Which operators carry a lower bound: 4 electrons in 4 orbitals of the triplet [C]=C=CO with its C3–O–H6 angle at 180°

The triplet C₃H₂O (SMILES [C]=C=CO, with its heavy atoms numbered from the left), with its C3–O–H6 angle set to 180°. Bond lengths in Å: C3–O 1.35. We keep 4 electrons in 4 localized ROHF/6-31G orbitals of the triplet, and freeze the other 24. Filled in the mean field: 1 = σ(C3–O). Half filled: 2 = sp(C1), 3 = p(C1) − p(C3). Empty: 4 = σ*(C3–O).

Let a_p and b_p remove an up and a down electron from orbital p, and E_pq = a_p†a_q + b_p†b_q. Then H = Σ h_pq E_pq + ½ Σ (pq|rs) (E_pq E_rs − δ_qr E_ps) is defined by these rounded integrals, with h_pq = h_qp and (pq|rs) = (qp|rs) = (rs|pq). Any others are set to zero. That can drop small repulsion integrals, apart from their mean field, which we add to h. With that and the rounding, this H is only a model of the active space. Energies are in millihartree.
h11 = −2291, h22 = −1164, h33 = −1317, h44 = −1166, h12 = −1, h14 = 42, h24 = 1
(11|11) = 777, (11|22) = 156, (11|33) = 388, (11|44) = 697, (22|22) = 661, (22|33) = 267, (22|44) = 170, (33|33) = 408, (33|44) = 436, (44|44) = 710
(13|13) = 12, (14|14) = 172, (23|23) = 16, (34|34) = 28
(11|14) = −99, (22|14) = 14, (33|14) = 49, (44|14) = −19
(13|34) = 12

E₀ is the lowest energy of this finite-basis H for 4 electrons with total spin 1. ⟨H⟩ is linear in the moments γ_pq = ⟨E_pq⟩ and Γ(pq|rs) = ⟨E_pq E_rs⟩ − δ_qr γ_ps, the spin-free one- and two-electron reduced density matrices (RDMs). As H is real, we can take the state to be real, with γ_pq = γ_qp and Γ(pq|rs) = Γ(rs|pq) = Γ(qp|sr). Minimizing ⟨H⟩ over all values of the moments that meet a chosen set of necessary conditions is a semidefinite program, and gives a lower bound (the variational 2-RDM method, or bootstrap).

Our operators are the excitations E_pq, the triplet excitations M_pq = √6 b_p†a_q, the singlet pairs S_pq = b_q a_p + b_p a_q, the triplet pairs T_pq = √6 a_q a_p, the hole pairs S† and T†, and c_p = √2 a_p and c†. The square roots only clear fractions. Averaging a state over all directions of its spin leaves γ and Γ unchanged, so we always do so, for trial states too. Then γ and Γ determine the averages of our operators' products. Normal ordering gives
⟨E_pq†E_rs⟩ = δ_pr γ_qs + Γ(qp|rs)
⟨M_pq†M_rs⟩ = 3δ_pr γ_qs − Γ(qp|rs) − 2Γ(qs|rp)
⟨S_pq†S_rs⟩ = Γ(pr|qs) + Γ(ps|qr)
For holes, add 2δ_pq w_rs + 2δ_rs w_pq − δ_ps w_rq − δ_rq w_ps to each Γ(pq|rs), where w = δ − γ.

The N-representability conditions that we impose are:
- Sum rules, two for the number of electrons and one for the total spin: R = Σ γ_pp − 4, R_pq = Σ_r Γ(pq|rr) − 3γ_pq and V = Σ Γ(pq|qp) + 4 are zero.
- Box bounds: 0 ≤ γ_pp ≤ 2, 0 ≤ Γ(pp|qq) ≤ 4, and any other γ is within ±1 and Γ within ±2.
- ⟨A†A⟩ ≥ 0 for each single operator A above.
- The square O†O has ⟨O†O⟩ ≥ 0 for every real combination O of the operators in a chosen basis, so that their moment matrix ⟨A†B⟩ is positive semidefinite. It has a block for each type of operator, and the constant 1 counts as type E. Complete blocks give the P (S, T), Q (S†, T†) and G (E, M) conditions.

This H is small enough to diagonalize, so we do that first. To make a trial state, we take the main kets of the exact lowest state, and optimize and round their amplitudes. This trial state, which we don't normalize, gives an upper bound. In its kets, pq creates the singlet pair a_p†b_q† + a_q†b_p†, pp creates a_p†b_p†, and a lone p creates a_p†.
ψ = 200|11 2 3⟩ − 15|44 2 3⟩ − 2|13 2 4⟩
Its energy is U ≈ −4972.136, and its correlation energy, counted from its first ket, is 13.1. The orbitals hold 1.99, 1.00, 1.00 and 0.01 electrons. By the gap we mean U minus the lower bound, and by a gain or loss a rise or fall of the lower bound. We also use E₀ to judge our progress and decide when to stop.

We start with all 73 operators in the basis. The bound is then −4972.402, and the gap is 0.266. Adding the T1 and T2 conditions as well, ⟨O†O + OO†⟩ ≥ 0 for every cubic O, would leave 0.017. The question is which of our operators the bound needs, if we let the gap grow to a limit of about 3.7. Choices are made before rounding, and ties or very near ties are broken arbitrarily. Gains, losses and computed bounds follow from the rounded gaps, so a very small gain or loss shows as zero. Moments, matrix entries, weights and other diagnostics are each rounded from unrounded values, so they can disagree in the last digits, or show as zero when small. Numbers are computed in floating point unless they are called proved. Proved bounds are rounded outwards, and the windows between them come from the printed numbers, as do percentages. By the minimizer we mean the optimal moments, taken near their analytic centre if they aren't unique.

Leaving aside the smallest blocks:
block | operators | gap without it | gap with no other block
E | 17 | 9.90 | 16.57
M | 16 | 2.181 | 41.9
S | 10 | 2.557 | 307
S† | 10 | 0.700 | 167.3
T | 6 | 0.266 | 1267
T† | 6 | 0.266 | 1267

The dual solution is a certificate: it writes ⟨H⟩ as the bound plus nonnegative terms, such as weighted squares. A term's slack is its value in ψ, so the slacks add up to the gap and show where the bound, or ψ, falls short. In a tight certificate, an operator's square can therefore have a large weight only if the operator nearly annihilates ψ. A certificate's split into squares isn't unique, so squares that we quote in different places can come from different splits.

These are some of the certificate's main squares:
weight | operator | slack
374 | S14† − 0.04 S33† + … | 0.0005
366 | M14 + 0.2 M11 + 0.2 M44 − 0.08 M41 + … | 0.076
211 | E44 + 0.98 E11 − 0.4 E22 − 1.56 + … | 0.002
195 | S14 + 0.18 S44 + 0.11 S33 + … | 0.0003
67 | E22 + 0.06 E11 − 0.04 E14 − 1.11 + … | 0.005
25 | M44 − 0.12 M11 + … | 0.011
16 | S33 + 0.17 S44 + 0.05 S22 + … | <0.0001
3.8 | S11† + 0.66 S33† + 0.08 S44† | <0.0001
Since S14† puts an electron into the nearly full σ(C3–O), it nearly annihilates ψ, and its square averages to only 0.0001 there.
To see why M14 and M41 go together, note that M14|44 2 3⟩ = −M41|11 2 3⟩. These kets have amplitudes −15 and 200 in ψ, so they cancel in M14 − 0.075 M41. Its square averages to 0.00030 in ψ, against 0.034 for M14 alone.
The sum E11 + E44 counts the electrons in σ(C3–O) and σ*(C3–O) together, and that number fluctuates much less than its parts: its variance is 0 in ψ, against 0.022 for E44 alone.

Losses from leaving out sum rules instead: the R_pp → 0.013; the other R_pq → 0.000; the spin rules → 0.000; all but R → 0.013.

We first remove the whole of blocks T, T†, c and c†, which leaves a gap of 0.266. We then try removing each operator in turn, and drop E12, E21, E23, E24, E31, E32, E33, E34, E42, M12, M13, M21, M22, M23, M24, M31, M32, M34, M42, M43, S12, S23, S12†, S13†, S23† and S34†, which add little. That leaves a gap of 0.272. From here we remove one operator at a time. Removing an operator is like adding an infinite ε to its diagonal entry in the moment matrix. As ε grows, the bound falls at the rate Z, the operator's diagonal entry in the certificate's Gram matrix. But Z shrinks as other operators take over, at first over the range r = −Z/(dZ/dε). So Zr is a rough guide to the loss. It is usually too low, and far too low if the others can't take over fully. One extra solve gives Z and r for every operator, from the interior-point solver's Hessian on the central path at a barrier weight of gap/200. The first time, we try every removal by solving again. After that we try the four with the least Zr, five at random, and those that lost least when last tried. We take the one that loses least, and the tables show it with a random sample of the others that we tried.

Next we remove these, with the gap after each: E13 → 0.279; E43 → 0.279.

With 25 operators left, the gap is 0.279. We try 12 removals, and show 8.
operator | Z | r | Zr | loss
1 | 443 | 0.000056 | 0.025 | 0.115
E22 | 68 | 0.00091 | 0.062 | 31.0
S11 | 0.034 | 0.15 | 0.005 | 0.018
S13 | 0.011 | 0.53 | 0.006 | 0.011
S22 | 3.0 | 0.0014 | 0.004 | 2.007
S33 | 11 | 0.00054 | 0.006 | 4.92
S34 | 21 | 0.0040 | 0.084 | 0.011
S11† | 13 | 0.00032 | 0.004 | 0.480
We remove S13, which takes a singlet pair from σ(C3–O) and p(C1) − p(C3).
The new minimizer has Γ(34|43) = −0.010 (−0.006 in ψ; coefficient 28 in ⟨H⟩, counting every term with this moment). For A = S34 and B = S13,
⟨A†A⟩ = Γ(33|44) + Γ(34|43) = 0
⟨A†B⟩ = Γ(13|34) + Γ(14|33) = −0.022, ⟨B†B⟩ = Γ(11|33) + Γ(13|31) = 0.99
So O = A + 0.02B has ⟨O†O⟩ = −0.00048, against 0.0056 in ψ.

Next we remove S34, which leaves a gap of 0.290.

With 23 operators left, the gap is 0.290. We try 11 removals, and show 6.
operator | Z | r | Zr | loss
1 | 444 | 0.000057 | 0.025 | 0.127
M11 | 15 | 0.0014 | 0.021 | 0.049
M44 | 33 | 0.0011 | 0.036 | 0.035
S22 | 3.0 | 0.0014 | 0.004 | 2.006
S22† | 60 | 0.00050 | 0.030 | 2.007
S44† | 0.078 | 0.046 | 0.004 | 0.018
We remove S44†, which puts a singlet pair into σ*(C3–O).
The new minimizer has Γ(12|14) = −0.07 (0.00 in ψ; coefficient 0 in ⟨H⟩). For A = S11†, B = S24† and C = S44†,
⟨A†A⟩ = 4 − 4γ11 + 2Γ(11|11) = 0.023
⟨A†B⟩ = 2Γ(12|14) = −0.14, ⟨B†B⟩ = 2 − γ22 − γ44 + Γ(22|44) + Γ(24|42) = 1.01
⟨A†C⟩ = 2Γ(14|14) = −0.30, ⟨B†C⟩ = −2γ24 + 2Γ(24|44) = 0.02, ⟨C†C⟩ = 4 − 4γ44 + 2Γ(44|44) = 3.98
So O = A + 0.1B + 0.08C has ⟨O†O⟩ = −0.017, against 0.010 in ψ.

With 22 operators left, the gap is 0.308. We try 9 removals, and show 8.
operator | Z | r | Zr | loss
E14 | 22 | 0.00035 | 0.008 | 8.50
E41 | 0.13 | 0.057 | 0.007 | 0.115
E44 | 200 | 0.0025 | 0.50 | 4.67
M11 | 10 | 0.0030 | 0.030 | 0.072
M44 | 34 | 0.0013 | 0.044 | 0.047
S11 | 0.027 | 0.17 | 0.005 | 0.016
S22 | 2.7 | 0.0015 | 0.004 | 1.995
S24 | 0.28 | 0.019 | 0.005 | 3.97
We remove S11, which takes a singlet pair from σ(C3–O). That makes M41 matter more: its loss rises from 4.61 to 11.33.
The new minimizer has Γ(12|14) = −0.08 (0.00 in ψ; coefficient 0 in ⟨H⟩), Γ(24|44) = −0.006 (0.000 in ψ; coefficient 0 in ⟨H⟩), Γ(11|11) = 1.99, Γ(14|14) = −0.152, Γ(22|44) = 0.014, Γ(24|42) = 0.008 and Γ(44|44) = 0.012. For O = S44 + 0.7 S24 + 0.1 S11,
⟨O†O⟩ = 2Γ(44|44) + 0.49[Γ(22|44) + Γ(24|42)] + 0.02Γ(11|11) + 2.8Γ(24|44) + 0.4Γ(14|14) + 0.28Γ(12|14) = 0.024 + 0.011 + 0.040 − 0.017 − 0.061 − 0.022 = −0.025, against 0.0052 in ψ.

With 21 operators left, the gap is 0.324. We try 9 removals, and show 6.
operator | Z | r | Zr | loss
E14 | 20 | 0.00040 | 0.008 | 8.88
E22 | 66 | 0.0037 | 0.24 | 117.2
E41 | 0.12 | 0.064 | 0.008 | 0.126
M44 | 29 | 0.00069 | 0.020 | 0.097
S11† | 1.5 | 0.050 | 0.075 | 24.04
S14† | 366 | 0.0013 | 0.48 | 2.085
We remove M44, which flips the spin in σ*(C3–O).
The new minimizer has Γ(44|44) = 0.0121 (0.0112 in ψ) and Γ(14|44) = −0.0003 (−0.0007 in ψ; coefficient −38 in ⟨H⟩). For A = M44, B = M14, C = M41 and D = M33,
⟨A†A⟩ = 3γ44 − 3Γ(44|44) = 0
⟨A†B⟩ = −3Γ(14|44) = 0.00078, ⟨B†B⟩ = 3γ44 − 2Γ(11|44) − Γ(14|41) = 0.0362
⟨A†C⟩ = 3γ14 − 3Γ(14|44) = 0.0221, ⟨B†C⟩ = −3Γ(14|14) = 0.4575, ⟨C†C⟩ = 3γ11 − 2Γ(11|44) − Γ(14|41) = 5.96
⟨A†D⟩ = −Γ(33|44) − 2Γ(34|43) = 0.011, ⟨B†D⟩ = −2Γ(13|34) − Γ(14|33) = 0.062, ⟨C†D⟩ = −2Γ(13|34) − Γ(14|33) = 0.06, ⟨D†D⟩ = 3γ33 − 3Γ(33|33) = 3.00
So O = A + 0.9B − 0.08C − 0.02D has ⟨O†O⟩ = −0.0018, against 0.0012 in ψ.

With 20 operators left, the gap is 0.421. We try 14 removals, and show 7.
operator | Z | r | Zr | loss
E11 | 222 | 0.0057 | 1.3 | 8.12
E41 | 0.74 | 0.20 | 0.15 | 0.565
E44 | 232 | 0.0061 | 1.4 | 8.64
M11 | 17 | 0.00064 | 0.011 | 0.013
S22 | 1.3 | 0.0056 | 0.007 | 1.991
S24 | 0.37 | 0.024 | 0.009 | 3.97
S22† | 57 | 0.00078 | 0.044 | 2.009
We remove M11, which flips the spin in σ(C3–O).
The new minimizer has γ14 = 0.002 (0.009 in ψ; coefficient 84 in ⟨H⟩). For A = M11, B = M14 and C = M41,
⟨A†A⟩ = 3γ11 − 3Γ(11|11) = 0
⟨A†B⟩ = 3γ14 − 3Γ(11|14) = −0.0026, ⟨B†B⟩ = 3γ44 − 2Γ(11|44) − Γ(14|41) = 0.0363
⟨A†C⟩ = −3Γ(11|14) = −0.008, ⟨B†C⟩ = −3Γ(14|14) = 0.458, ⟨C†C⟩ = 3γ11 − 2Γ(11|44) − Γ(14|41) = 5.96
So O = A + 0.8B − 0.06C has ⟨O†O⟩ = −0.0025, against 0.00079 in ψ.

With 19 operators left, the gap is 0.434. We try 8 removals.
operator | Z | r | Zr | loss
1 | 627 | 0.00066 | 0.41 | 2.475
E41 | 0.69 | 0.26 | 0.18 | 0.582
E44 | 226 | 0.0043 | 1.0 | 8.66
M41 | 2.0 | 6.5 | 13 | 11.48
S22 | 1.4 | 0.0054 | 0.008 | 1.992
S24 | 0.38 | 0.024 | 0.009 | 3.97
S22† | 58 | 0.00077 | 0.045 | 2.010
S24† | 0.019 | 2.7 | 0.051 | 3.97
We remove E41, which moves an electron from σ(C3–O) to σ*(C3–O).
The new minimizer has γ14 = 0.0030 (0.009 in ψ; coefficient 84 in ⟨H⟩), γ11 = 1.99, γ22 = 1.0032, γ44 = 0.0135, Γ(14|14) = −0.159, Γ(14|22) = 0.0095, Γ(14|41) = 0 and Γ(22|22) = 0.006. For O = E14 − 0.6 E22 + 0.1 E41 + 0.6,
⟨O†O⟩ = [γ44 + Γ(14|41)] + 0.36[γ22 + Γ(22|22)] + 0.01[γ11 + Γ(14|41)] + 0.36 − 1.32Γ(14|22) + 0.2Γ(14|14) + 1.32γ14 − 0.72γ22 = 0.7567 (diagonal) − 0.7627 (cross terms) = −0.0060, against 0.0013 in ψ.

With 18 operators left, the gap is 1.016. We try 10 removals, and show 7.
operator | Z | r | Zr | loss
E11 | 208 | 0.0081 | 1.7 | 7.74
E14 | 24 | 0.014 | 0.34 | 115.7
S14 | 157 | 0.0022 | 0.35 | 2.12
S22 | 0.66 | 0.019 | 0.013 | 1.98
S14† | 347 | 0.0065 | 2.3 | 3.09
S24† | 0.025 | 2.4 | 0.060 | 3.95
S33† | 2.0 | 0.026 | 0.052 | 23.93
We remove S22, which takes a singlet pair from sp(C1).
The new minimizer has Γ(22|24) = −1.00 (0.00 in ψ; coefficient 0 in ⟨H⟩), Γ(22|22) = 0.01, Γ(22|44) = 0.02 and Γ(24|42) = 0.00. For O = S22 + S24,
⟨O†O⟩ = 2Γ(22|22) + [Γ(22|44) + Γ(24|42)] + 4Γ(22|24) = 0.02 + 0.02 − 4.00 = −3.96, against 0.01 in ψ.

Every removal that we try now would take the gap past our limit, so we stop. A check of all the removals shows that the cheapest, of S24, would raise it to 4.97. We end with these 17 operators, for which the bound is −4975.14 and the gap is 3.00:
Block E: 1, E11, E14, E22, E44
Block M: M14, M33, M41
Block S: S14, S24, S33, S44
Block S†: S11†, S14†, S22†, S24†, S33†

Losses don't add. Two operators that can stand in for each other lose more together than the sum, and two that need each other lose less. We try a random 40 of the 75 pairs that share an orbital or a block. These are the three that lose most relative to the sum, the two that lose least, and three more at random:
A | B | without A | without B | without both
E11 | S14† | 7.73 | 3.09 | 578
E14 | E22 | 115.7 | 116.8 | 117.0
E14 | E44 | 115.7 | 8.30 | 124.0
E44 | S14 | 8.30 | 2.12 | 258.3
M14 | M41 | 378 | 330 | 378
M14 | S11† | 378 | 24.80 | 402
M41 | S14† | 330 | 3.09 | 332
S14 | S14† | 2.12 | 3.09 | 52.8

For comparison, a greedy search upwards from an empty basis picks these, with the gap after each: S11†, S14† and S44† → 420; S33† → 297.1; M31 and M34 → 104.5; S22† → 72.5; T13† and T34† → 40.7; M43 → 32.1; M13 → 26.13; S11 and S44 → 22.85; S14 → 18.72; E14 and E22 → 16.40; the constant → 13.33.

For a proof in whole numbers, we take the conditions that we chose, and leave out operators or split blocks wherever that loses little. We then search for whole numbers near their sum-of-squares certificate for 40⟨H⟩, by lattice reduction and simulated annealing, having found nothing good enough for 4⟨H⟩, 10⟨H⟩ or 20⟨H⟩. Each Gram matrix Z below is given by its lower triangle. It is positive semidefinite, since in Gaussian elimination every pivot is positive, and so Σ Z_AB ⟨A†B⟩ ≥ 0.

1: 27321
E44: −14651 8929
E11: −14605 8802 8730
E22: 1878 −2944 −2845 3804
E14: 3424 −1144 −1132 −1160 1048
Pivots: 27321, 1072, 45, 0.95, 49

M14: 14176
M41: −1147 93
M33: −261 21 5
Pivots: 14176, 0.19, 0.12

S14: 6055
S33: 292 534
S44: −668 280 266
S24: −40 −7 0 1
Pivots: 6055, 520, 4.8, 0.30

S14†: 14048
S22†: 0 3075
S11†: −2274 0 485
S33†: −52 160 120 147
S24†: 40 0 0 7 1
Pivots: 14048, 3075, 117, 32, 0.50

Single squares, with |O|² = O†O: 482|E13|² + 1574|M44|² + 955|M11|² + 1122|S34|² + 642|S23|²
Sum rules: −32147 R + 8706 R11 + 3440 R14 + 3224 R22 + 6814 R33 + 9462 R44 − V
Subtract the averages of all these from 40⟨H⟩. For example, these coefficients of 40⟨H⟩ split as follows:
γ14: 3360 = 4584 (E) + 9096 (S†) − 10320 (sum rules)
Γ(11|14): −7920 = −2264 (E) − 9096 (S†) + 3440 (sum rules)
Γ(13|31): 480 = 482 (single squares) − 2 (sum rules)
Γ(14|14): 6880 = 6882 (M) − 2 (remainder)
Γ(14|33): 3920 = 480 (M) + 3440 (sum rules)
Γ(23|32): 640 = 642 (single squares) − 2 (sum rules)
The remainder is −198831 − 51γ11 + 80γ24 + 17γ44 + 543Γ(11|44) + 2Γ(12|21) − 2Γ(14|14) + 43Γ(22|22) + 42Γ(33|44), which by the box bounds is at least −199021.
So E₀ ≥ −199021/40. The computed bound was −4975.14, so this shorter proof gives up 0.39.

With the trial state, we have proved −4975.53 ≤ E₀ ≤ −4972.13, a window of 3.40, or 26% of ψ's correlation energy. Our earlier diagonalization gave E₀ ≈ −4972.15, so the lower bound is off by 3.38 and the upper by 0.02.